Temple's inequality by Wick ordering in two dimensions

(a) A particle in two dimensions has H = −∇² + V with V = x⁴/2 − x³y/5 + y⁴/5 + 4x² (ħ²/2m = 1). E₀ is its lowest energy. Enclose E₀ from the mean and variance of H in a Gaussian.
(b) As in (a), with V = x⁴/2 − x³y/5 + y⁴/5 + 4x² + y².
(c) As in (a), with V = x⁴/2 − x³y/5 + y⁴/5 + 4x² + 4y².

Bounds are rounded outwards (lower ones down, upper ones up), and energy variances are rounded up. Gaps and percentages come from the rounded numbers as printed.

(a) The ground state is unchanged by every reversal of coordinates that keeps V; let E₁ be the next such level. With V₀ = 4x² + y²,
  V − V₀ = (1/2)(x² − xy/5 − y²/5)² + (9/50)(−xy/9 + y² − 25/9)² + (8/45)(xy − 5/16)² − 45/32
V₀'s first such excited state is the one that grows as y² times its Gaussian, at 2 + 1 + 2 + 2 = 7, so E₁ ≥ 7 − 45/32 > 11/2 = ρ. If E₁ ≥ ρ, then (H − E₀)(H − ρ) ≥ 0, so a state of mean energy η < ρ and variance σ² gives Temple's bounds η − σ²/(ρ − η) ≤ E₀ ≤ η.

If a Gaussian φ² gives x the variance α, the Wick powers :x²: = x² − α, :x³: = x³ − 3αx and :x⁴: = x⁴ − 6αx² + 3α² are orthogonal, with ⟨(:xⁿ:)²⟩ = n!αⁿ. Mixed powers are their products. In them, the constant term of Hφ/φ is η and the rest gives σ².

Take φ = e^(−x² − y²/2), with variances (1/4, 1/2). Then
  Hφ/φ = x⁴/2 − x³y/5 + y⁴/5 − y² + 3
    = (1/2):x⁴: − (1/5):x³y: + (1/5):y⁴: + (3/4):x²: − (3/20):xy: − (2/5):y²: + 439/160
  σ² = (1/2)²(3/32) + (1/5)²(3/64) + (1/5)²(3/2) + (3/4)²(1/8) + (3/20)²(1/8) + (2/5)²(1/2) ≤ 0.239
with 33% of that from :y²:. So η = 439/160 and E₀ ≥ 439/160 − 0.239/(11/2 − 439/160) > 2.657.

Take φ = e^(−21x²/20 − 9y²/20), with variances (5/21, 5/9). Then
  Hφ/φ = x⁴/2 − x³y/5 + y⁴/5 − 41x²/100 − 81y²/100 + 3
    = (1/2):x⁴: − (1/5):x³y: + (1/5):y⁴: + (213/700):x²: − (1/7):xy: − (43/300):y²: + 3602/1323
  σ² = (1/2)²(5000/64827) + (1/5)²(1250/27783) + (1/5)²(5000/2187) + (213/700)²(50/441) + (1/7)²(25/189) + (43/300)²(50/81) ≤ 0.139
with 66% of that from :y⁴:. So η = 3602/1323 and E₀ ≥ 3602/1323 − 0.139/(11/2 − 3602/1323) > 2.672.

So 2.672 ≤ E₀ ≤ 2.723, a gap of 1.9% of the zero-point energy. Numerically (uncertified) E₀ ≈ 2.7050. On the same scale the lower bounds 2.657 and 2.672 miss it by 1.8% and 1.2%, and the upper bounds 2.744 and 2.723 by 1.4% and 0.67%.

(b) With V₀ = 4x² + 9y²/4,
  V − V₀ = (1/2)(x² − xy/5 − y²/5)² + (9/50)(−xy/9 + y² − 125/36)² + (8/45)(xy − 25/64)² − 1125/512
V₀'s first such excited state is the one that grows as y² times its Gaussian, at 2 + 3/2 + 3 + 3 = 19/2, so E₁ ≥ 19/2 − 1125/512 > 73/10 = ρ.

Take φ = e^(−x² − 3y²/4), with variances (1/4, 1/3). Then
  Hφ/φ = x⁴/2 − x³y/5 + y⁴/5 − 5y²/4 + 7/2
    = (1/2):x⁴: − (1/5):x³y: + (1/5):y⁴: + (3/4):x²: − (3/20):xy: − (17/20):y²: + 519/160
  σ² = (1/2)²(3/32) + (1/5)²(1/32) + (1/5)²(8/27) + (3/4)²(1/8) + (3/20)²(1/12) + (17/20)²(2/9) ≤ 0.27
with 59% of that from :y²:. So η = 519/160 and E₀ ≥ 519/160 − 0.27/(73/10 − 519/160) > 3.1771.

Take φ = e^(−11x²/10 − 5y²/8), with variances (5/22, 2/5). Then
  Hφ/φ = x⁴/2 − x³y/5 + y⁴/5 − 21x²/25 − 9y²/16 + 69/20
    = (1/2):x⁴: − (1/5):x³y: + (1/5):y⁴: − (87/550):x²: − (3/22):xy: − (33/400):y²: + 97029/30250
  σ² = (1/2)²(1875/29282) + (1/5)²(75/2662) + (1/5)²(384/625) + (87/550)²(25/242) + (3/22)²(1/11) + (33/400)²(8/25) ≤ 0.0482
with 51% of that from :y⁴:. So η = 97029/30250 and E₀ ≥ 97029/30250 − 0.0482/(73/10 − 97029/30250) > 3.1957.

So 3.1957 ≤ E₀ ≤ 3.2076, a gap of 0.37% of the zero-point energy. Numerically (uncertified) E₀ ≈ 3.20336. On the same scale the lower bounds 3.1771 and 3.1957 miss it by 0.82% and 0.24%, and the upper bounds 3.2438 and 3.2076 by 1.3% and 0.13%.

(c) With V₀ = 4x² + 4y²,
  V − V₀ = (1/2)(x² − xy/5 − y²/2)² + (3/40)(y² − 2xy/3)² + 67x²y²/150
V₀'s first such excited state is the one that grows as x² times its Gaussian, at 2 + 2 + 4 + 4 = 12, so E₁ ≥ 12 = ρ.

Take φ = e^(−x² − y²), with variances (1/4, 1/4). Then
  Hφ/φ = x⁴/2 − x³y/5 + y⁴/5 + 4
    = (1/2):x⁴: − (1/5):x³y: + (1/5):y⁴: + (3/4):x²: − (3/20):xy: + (3/10):y²: + 661/160
  σ² = (1/2)²(3/32) + (1/5)²(3/128) + (1/5)²(3/32) + (3/4)²(1/8) + (3/20)²(1/16) + (3/10)²(1/8) ≤ 0.112
with 63% of that from :x²:. So η = 661/160 and E₀ ≥ 661/160 − 0.112/(12 − 661/160) > 4.1170.

So 4.1170 ≤ E₀ ≤ 4.1313, a gap of 0.35% of the zero-point energy. Numerically (uncertified) E₀ ≈ 4.12124. On the same scale the lower bound misses it by 0.10%, and the upper by 0.24%.